Three electrons on a ring with a lattice of three wells

Three electrons (ħ = m = 1) move in the continuum on a ring of circumference 12, with −6 ≤ x ≤ 6, in the potential v(x) = −2 cos(πx/2). They have the softened Coulomb repulsion w(r) = 2/√(r² + 0.0625) along the chord r = (12/π)|sin(πΔx/12)|. E is the lowest doublet without flux. What does a flux Φ of half a quantum do?

Bounds, including those on w and one-electron levels, are rounded outwards (lower ones down, upper ones up). Tabulated gaps come from the printed numbers.

The lowest one-electron levels are:
Φ | orbital | free wavenumber | energy to first order in v | certified at least
0 | 1 | 0 | 0 + 0 | −0.980
0 | 2, 3 | ±(1/6)π | 0.137 + 0 ± 0 | −0.971, −0.971
0 | 4, 5 | ±(1/3)π | 0.548 + 0 ± 0 | 0.812, 0.812
½ | 1, 2 | ±(1/12)π | 0.034 + 0 ± 0 | −0.977, −0.977
½ | 3, 4 | ±(1/4)π | 0.308 + 0 ± 1.000 | −0.968, 0.770
Dropping w gives E ≥ −2 × 0.980 − 0.971 = −2.931, and w ≥ w(12/π) ≥ 0.522 for each of three pairs raises that to −1.365.

A preliminary trial state gives E ≤ −1.05. Bazley's inequality w ≥ P[P(w + c)⁻¹P]⁻¹P − c holds for any projection P and shift c > 0. If P keeps the orbital products with energy under the cutoff −1.05 + 3c, all others stay at or above −1.05, and a finite matrix gives the bound. Projected singly, the pairs in the orbitals (1,1,2), even or odd under exchange, would trade means for harmonic means:
pair | number | ⟨w⟩ | 1/⟨1/(w + 0.5)⟩ − 0.5
(1,1) even | 1 | 1.780 | 0.955
(1,2) odd | 1.5 | 1.788 − 1.165 ≈ 0.623 | 0.617
(1,2) even | 0.5 | 1.788 + 1.165 ≈ 2.953 | 1.588
First order is about −2.931 + 1.780 + 1.5 × 0.623 + 0.5 × 2.953 ≈ 1.260. The cutoff 0.45 keeps 44 doublets and gives −1.053.

Rayleigh–Ritz gives upper bounds, and gaps are relative to w's effect, 1.88.
c | cutoff | states | lower | upper | gap | time
0.5 | 0.45 | 44 | −1.0525 | −1.0502 | 0.12% | 30 ms
1 | 1.95 | 125 | −1.051295 | −1.051223 | 0.0038% | 40 ms
2 | 4.95 | 334 | −1.0512587 | −1.0512545 | 0.00022% | 80 ms
At the fixed cutoff 1.95, c = 0.05 gives −1.051358, c = 0.5 gives −1.051317, c = 1 gives −1.051295 and c = 1.1 gives only the omitted states' 1.95 − 3 × 1.1 = −1.35. Altogether −1.0512587 ≤ E ≤ −1.0512545. Even without w, the enclosures of the orbital energies would leave a gap of 1.3×10⁻⁶.

The same method encloses the other states.
state | bound without w | main orbitals and weight | lower | upper | minus E
lowest quartet at Φ = 0 | −2.922 | degenerate | −1.051251 | −1.051239 | [0.0000035, 0.0000197]
lowest doublet at Φ = ½ | −2.931 | degenerate | −1.0512587 | −1.0512548 | [−0.0000042, 0.0000039]
lowest quartet at Φ = ½ | −2.922 | degenerate | −1.051252 | −1.051237 | [0.0000025, 0.0000217]
These enclosures do not resolve the ground state's shift. The ground state is a doublet at both fluxes.

Other repulsions give:
w | ground state at Φ = 0 | at Φ = ½ | shift
0.2/√(r² + 0.0625) | doublet [−2.73348, −2.73347] | doublet [−2.73348, −2.73347] | [−0.00001, 0.00001]
0.5/√(r² + 0.0625) | doublet [−2.45284, −2.45283] | doublet [−2.45284, −2.45283] | [−0.00001, 0.00001]
1/√(r² + 0.0625) | doublet [−1.98542, −1.98541] | doublet [−1.98542, −1.98541] | [−0.00001, 0.00001]
3/√(r² + 0.0625) | doublet [−0.11784, −0.11783] | doublet [−0.11784, −0.11783] | [−0.00001, 0.00001]